Moment hierarchy for the transverse-field Ising antiferromagnet on the trillium lattice, h = 1.2

Spins 1/2 with Pauli matrices X, Y, Z sit on the infinite trillium lattice (a chiral cubic net with three triangles at each site). Its 3D cell has four sites (A1 to A4), and A2(0,0,−1) is A2 shifted by (0,0,−1) cells. Each cell's twelve bonds are equivalent, with J = 1: A1–A2, A1–A2(0,0,−1), A1–A3, A1–A3(0,1,0), A1–A4, A1–A4(1,0,0), A2–A3, A2–A3(1,0,0), A2–A4(1,0,1), A2–A4(1,−1,1), A3–A4(0,−1,0), A3–A4(0,−1,1).
H = Σ J ZᵢZⱼ − h Σ Xᵢ counts each bond once, with h = 1.2. Bound the ground-state energy per site, e.

Bounds and proved ranges are rounded outwards (lower ends down, upper ends up). Gaps and percentages come from the printed numbers.

Let z be the mean of ⟨ZZ⟩ over the bonds and x that of ⟨X⟩ over the sites. Then e = 3z − 1.2 x. Squares give a first bound. Products are symmetrized, so that anticommuting strings cancel, and a string outside H is bounded by ±1.
Call A1 site 0 and A2, A3, A4, A2(0,0,−1), A3(0,1,0), A4(1,0,0) sites 1 to 6, with T₁ = Z₀Z₁+Z₀Z₂+Z₀Z₃+Z₀Z₄+Z₀Z₅+Z₀Z₆ and T₂ = X₀. For V = −2.18 − 0.38 T₁ + T₂,
  0 ≤ V² = 4.7524 + 1.6568 T₁ − 4.36 T₂ + 0.1444 T₁² − 0.76 T₁T₂ + T₂².
On average T₁ = 6z, T₂ = x, T₁² ≤ 30 + 6z, T₁T₂ = 0 and T₂² = 1, so 10.8072 z − 4.36 x ≥ −10.0844.
Multiplying by 0.2752 gives e ≥ −2.77523 + R, with the remainder R = 0.02586 z − 0.00013 x (rounded away from zero). Since z ≥ −1 and x ≤ 1, R ≥ −0.02599. So e ≥ −2.8013.

Any state bounds e from above. These repeat a unit along the given cell vectors, perhaps with commuting or disjoint gates on top, so that interval arithmetic can evaluate them on the infinite lattice.
optimized unit | repeated by | e ≤
16 unentangled spins | (1,0,0) (0,1,0) (0,0,4) | −1.5405
16 spins with 48 commuting gates exp(−iθSᶻSᶻ), one a bond, in local axes | (1,0,0) (0,1,0) (0,0,4) | −1.6059
one 16-site cluster | (1,0,0) (0,2,−2) (0,1,1) | −1.5728
one 16-site cluster joined by four 4-site gates | (1,0,0) (0,2,−2) (0,1,1) | −1.6085

The matrix ⟨P†Q⟩ over any list of operators is positive semidefinite in every state. A ground state averaged over symmetries keeps its energy, so entries can be equated under translations and 24 point operations, and many vanish or coincide by spin symmetries and time reversal. Optimizing over the remaining entries, or moments, is a semidefinite program, whose dual certificate is verified in interval arithmetic. The list is centred on A1, with 1 included, and reach is the sum of an operator's sites' distances from the centre, in bonds. For example, with A1, A2, A3, A4 as sites 0 to 3, the matrix's real part includes
P \ Q | Z₀ | Z₁ | Z₂ | Z₃ | iY₀
Z₀ | 1 | z | z | z | x
Z₁ | z | 1 | z | ⟨Z₁Z₃⟩ | 0
Z₂ | z | z | 1 | ⟨Z₂Z₃⟩ | 0
Z₃ | z | ⟨Z₁Z₃⟩ | ⟨Z₂Z₃⟩ | 1 | 0
iY₀ | x | 0 | 0 | 0 | 1

rung | operators added (how many) | moments | e ≥ | relative gap to −1.6085 | uncertified z, x | seconds
1 | X, Y, Z to reach 1 (21); H's own bond strings to reach 1 (6) | 18 | −1.8733 | 16% | −0.39, 0.58 | <0.1
2 | X, Y, Z to reach 3 (237); H's own bond strings to reach 5 (126) | 542 | −1.7855 | 11% | −0.33, 0.65 | 1
3 | other Pauli strings on bonds to reach 2 (72) | 1115 | −1.6975 | 5.5% | −0.29, 0.70 | 2
4 | X, Y, Z to reach 4 (495); H's own bond strings to reach 6 (168); other Pauli strings on bonds to reach 3 (264) | 3147 | −1.6871 | 4.9% | −0.29, 0.69 | 27

Starting from rung 3's −1.6975, each group of operators is either dropped or extended by one shell, and the extensions' gains were used to choose rung 4:
operators | e ≥ if dropped | next reach (how many) | moments | e ≥ if extended
X, Y, Z | −1.7625 | 4 (495) | 1724 | −1.6946
H's own bond strings | −1.7736 | 6 (168) | 1301 | −1.6975
other Pauli strings on bonds | −1.7855 | 3 (264) | 2179 | −1.6889
Dropping other Pauli strings on bonds costs most, 0.088 or 99% of that rung's gap. Of the extensions that were run, that of other Pauli strings on bonds gains most, 0.0086 or 9.7% of that rung's gap.

Rung 4 raises the −2.8013 worked out above to −1.6871, with a separate certificate that isn't printed. So −1.6871 ≤ e ≤ −1.6085, which is 0.0680 to 0.1466 below the unentangled state's −1.5405. Diagonalizing 16 sites with periods (1,0,1) (1,0,−1) (0,2,0) gives an uncertified −1.6280. Minimizing and maximizing a mean under rung 3 and e ≤ −1.6085 bounds it too.
symmetry-averaged mean | rung 4, uncertified | best trial state | proved range
z | −0.286 | −0.261 | −0.332 to −0.183
x | 0.691 | 0.688 | 0.510 to 0.883
ZZ on A1–A2(−1,0,0) (2 steps) | 0.023 | not run | −0.133 to 0.166
ZZ on A1–A1(1,0,0) (2 steps) | 0.178 | not run | −0.135 to 0.573
ZZ on A1–A2(1,0,0) (3 steps) | −0.154 | not run | −0.477 to 0.144
ZZ on A1–A1(1,1,0) (3 steps) | 0.066 | not run | −0.314 to 0.565
ZZ on A1–A2(−1,0,1) (4 steps) | 0.066 | not run | not run

At other values of h, rung 3 and a state with commuting gates, its repeating unit and angles chosen afresh for each row, give these bounds, beside the rung's uncertified means:
h | e ≥ | e ≤ | relative gap | z | x | ZZ on A1–A2(−1,0,0)
0.45 | −1.2302 | −1.1817 | 4.1% | −0.33 | 0.55 | 0.02
0.7 | −1.3742 | −1.3084 | 5.0% | −0.32 | 0.60 | 0.03
0.95 | −1.5300 | −1.4526 | 5.3% | −0.31 | 0.65 | 0.03
1.45 | −1.8779 | −1.7959 | 4.6% | −0.26 | 0.75 | 0.03
1.7 | −2.0712 | −1.9981 | 3.7% | −0.24 | 0.80 | 0.03
2.2 | −2.4913 | −2.4520 | 1.6% | −0.19 | 0.88 | 0.02